Heat-bath dynamics of the antiferromagnetic Ising chain in a field

Each site of an infinite chain has a spin + or −. A configuration's weight has a factor 1/3 for each pair of equal neighbours and 4 for each + spin. At rate 1 each site is redrawn given all the others. Bound the generator's gap Δ in equilibrium.

All bounds are rounded outwards (lower ones down, upper ones up). The percentage width comes from the printed bounds, as does the percentage after “at least”, which is rounded down.

Minus the generator is H = Σhᵢ, with projectors hᵢ = 1 − (conditional average over site i). In each context, with a dot for that site, the odds of +:− are
4:9 in +·+
4:1 in +·− −·+
36:1 in −·−

Path coupling gives Δ ≥ κ if a one-site difference between two copies always heals faster, by κ, than it spreads. It spreads to a neighbour at the difference of that neighbour's two flip rates. The worst contexts, one for each net rate:
context | healing rate | spreading rates at offsets −1,1 | net
−+·+− | 1 | 32/185, 32/185 | 121/185
++·+− | 1 | 32/65, 32/185 | 161/481
++·++ | 1 | 32/65, 32/65 | 1/65
So Δ ≥ 1/65.

On 2 free sites (in parentheses) between fixed ones, the nonzero blocks of H are
+(++,+−,−+,−−)+: [[90,−45,−45,0], [−20,33,0,−13], [−20,0,33,−13], [0,−52,−52,104]]/65, eigenvalues 0, 33/65, 97/65, 2
+(++,+−,−+,−−)− (and 1 more with this spectrum): [[2146,−481,−1665,0], [−1924,2405,0,−481], [−740,0,805,−65], [0,−1924,−2340,4264]]/2405, characteristic polynomial x(x − 2)(12025x² − 24050x + 11001), eigenvalues 0, 0.708, 1.29, 2
−(++,+−,−+,−−)−: [[74,−37,−37,0], [−148,153,0,−5], [−148,0,153,−5], [0,−180,−180,360]]/185, eigenvalues 0, 153/185, 217/185, 2

On 3 free sites, the slowest blocks of H are
+(+++,++−,+−+,+−−,−++,−+−,−−+,−−−)+: [[4995,−1665,−1665,0,−1665,0,0,0], [−740,2886,0,−481,0,−1665,0,0], [−740,0,1702,−481,0,0,−481,0], [0,−1924,−1924,4329,0,0,0,−481], [−740,0,0,0,2886,−1665,−481,0], [0,−740,0,0,−740,1545,0,−65], [0,0,−1924,0,−1924,0,4329,−481], [0,0,0,−1924,0,−2340,−1924,6188]]/2405, eigenvalues 0, 0.422, 1, 1.36, 1.67, …
+(+++,++−,+−+,+−−,−++,−+−,−−+,−−−)− (and 1 more with this spectrum): [[3811,−481,−1665,0,−1665,0,0,0], [−1924,4070,0,−481,0,−1665,0,0], [−740,0,1286,−65,0,0,−481,0], [0,−1924,−2340,4745,0,0,0,−481], [−740,0,0,0,1702,−481,−481,0], [0,−740,0,0,−1924,2729,0,−65], [0,0,−1924,0,−1924,0,3913,−65], [0,0,0,−1924,0,−2340,−2340,6604]]/2405, eigenvalues 0, 0.470, 1, 1.46, 1.68, …

A short certificate, checked exactly, is M = {h₁,h₂} + ΣᵢΣ_P aᵢ(P) Pᵢ ≥ 0, where h = ΣP, with one projector P for each context:
context | a₁, a₂ | 1 − Σa
+·+, −·− | 0.4, 0.41 | 0.19
+·− | 0.64, 0.17 | 0.19
−·+ | 0.17, 0.64 | 0.19
The anticommutators have total weight 1 at distance 1, as in H², and farther terms commute and have products ≥ 0. So the translates of M add up to at most H² − 0.19H, and Δ ≥ 0.19.

The transfer matrix on +, − is [[4,3], [12,1]]/3. From 9x² − 15x − 32 = 0 its top eigenvalue is (5 + 3√17)/6, with left vector (1, 0.3904) and right (1, 1.562). Unrounded, these give P(++) = 0.286, P(+−) = 0.335, P(−+) = 0.335, P(−−) = 0.044.

Upper bounds. A test function Σₓe^(ikx)uₓ gives Δ ≤ f/S, its Dirichlet form over its variance, per site. Below, [w] is 1 where the string w occurs and 0 elsewhere. For u = spin at k = π, f sums probability × rate × |change|² over one direction of each move that contributes: +(−→+)+ 0.29653 × 4/13 × 4; +(−→+)− 0.038588 × 4/5 × 4; −(−→+)+ 0.038588 × 4/5 × 4; −(−→+)− 0.0050214 × 36/37 × 4. S is the Fourier sum of the covariances at all distances, and both come from unrounded values. The best few distinct bounds from each length of string, with k the best multiple of π/2 or π/3 for each u:
u | mean | covariance at distance 0, 1, … | k | S | f | Δ ≤
spin | 0.243 | 0.941, −0.399, 0.169 | π | 2.328 | 0.6315 | 0.272
[++] | 0.286 | 0.204, 0.0499, −0.0212 | 2π/3 | 0.1943 | 0.1530 | 0.788
[+−] | 0.335 | 0.223, −0.112, 0.0476 | π | 0.613 | 0.220 | 0.359
[+−+] | 0.297 | 0.209, −0.0879, 0.0536 | π | 0.5707 | 0.1622 | 0.285
[−+−] | 0.181 | 0.148, −0.0327, 0.0536 | π | 0.400 | 0.190 | 0.475
[+−+−] | 0.160 | 0.134, −0.0256, 0.0508, −0.0256 | π | 0.3759 | 0.1941 | 0.517
Optimizing u on 2, 3, 4, 7, 9 sites (2, 4, 8, 64, 256 parameters, 0.6 s) gives Δ ≤ 0.2713, 0.266506, 0.266443, 0.266437, 0.266437 at k = π.

Lower bounds. Let εₘ be the least nonzero level of m consecutive terms with the worst fixed boundary. Terms more than 1 apart commute, so their products are ≥ 0, and ‖h‖ ≤ 1. Squaring the block and adding its translates, as Knabe did, then gives Δ ≥ (mεₘ − 1)/(m − 1). Gosset and Mozgunov's weights j(m + 1 − j) on the terms give (75/77)(ε₈ − 1/15) at m = 8. More flexibly, a semidefinite program makes Σᵢⱼhᵢhⱼ/(m − |i − j|) − γΣhᵢ/m + Y⊗1 − 1⊗Y ≥ 0 on the block, where Y acts on the excited states of m − 1 terms, within each class of strings that they connect. Over all translates Y cancels and only distant products are missing, so H² ≥ γH and Δ ≥ γ.
m | largest matrix | εₘ ≥ | that boundary | Knabe | Gosset–Mozgunov | unknowns in Y | γ | seconds
2 | 4 | 33/65 | +…+ | 1/65 | 1/65 | 4 | 0.200 | 0.02
3 | 8 | 0.4217 | +…+ | 0.132 | 0.169 | 24 | 0.2564 | 0.02
4 | 16 | 0.3693 | +…+ | 0.159 | 0.201 | 112 | 0.26595 | 0.04
5 | 32 | 0.3421 | +…+ | 0.177 | 0.217 | 480 | 0.26631 | 0.2
6 | 64 | 0.3233 | +…+ | 0.187 | 0.224 | 1984 | 0.266396 | 3
7 | 128 | 0.3111 | +…+ | 0.196 | 0.227 | 8064 | 0.266426 | 55
8 | 256 | 0.3023 | +…+ | 0.202 | 0.229 | – | not run | 0.1

What mattered at m = 6. Each version of that inequality is limited by a worst block state (uncertified), whose products at distance 0, 1, … add up to about the best γ, in units of its energy. With Y = 0 it has 7, 18, 25, 25, 18, 7% of its energy on successive terms, whereas Y forces equal shares.
version | % of its energy in the leading contexts | products by distance | γ
Y = 0 | +·+: 54, +·−: 21, −·+: 21, −·−: 4 | 1.000, −0.825, 0.017, 0.0001, ≈0, ≈0 | 0.191
no products beyond distance 1 | +·+: 50, +·−: 23, −·+: 23, −·−: 4 | 1.000, −0.761 | 0.238
full | +·+: 54, +·−: 21, −·+: 21, −·−: 4 | 1.000, −0.748, 0.014, 0.0001, ≈0, ≈0 | 0.266396

So 0.266426 ≤ Δ ≤ 0.266437, a width of 0.0041% of the upper bound. The level ε₈ exceeds Δ by at least 13%.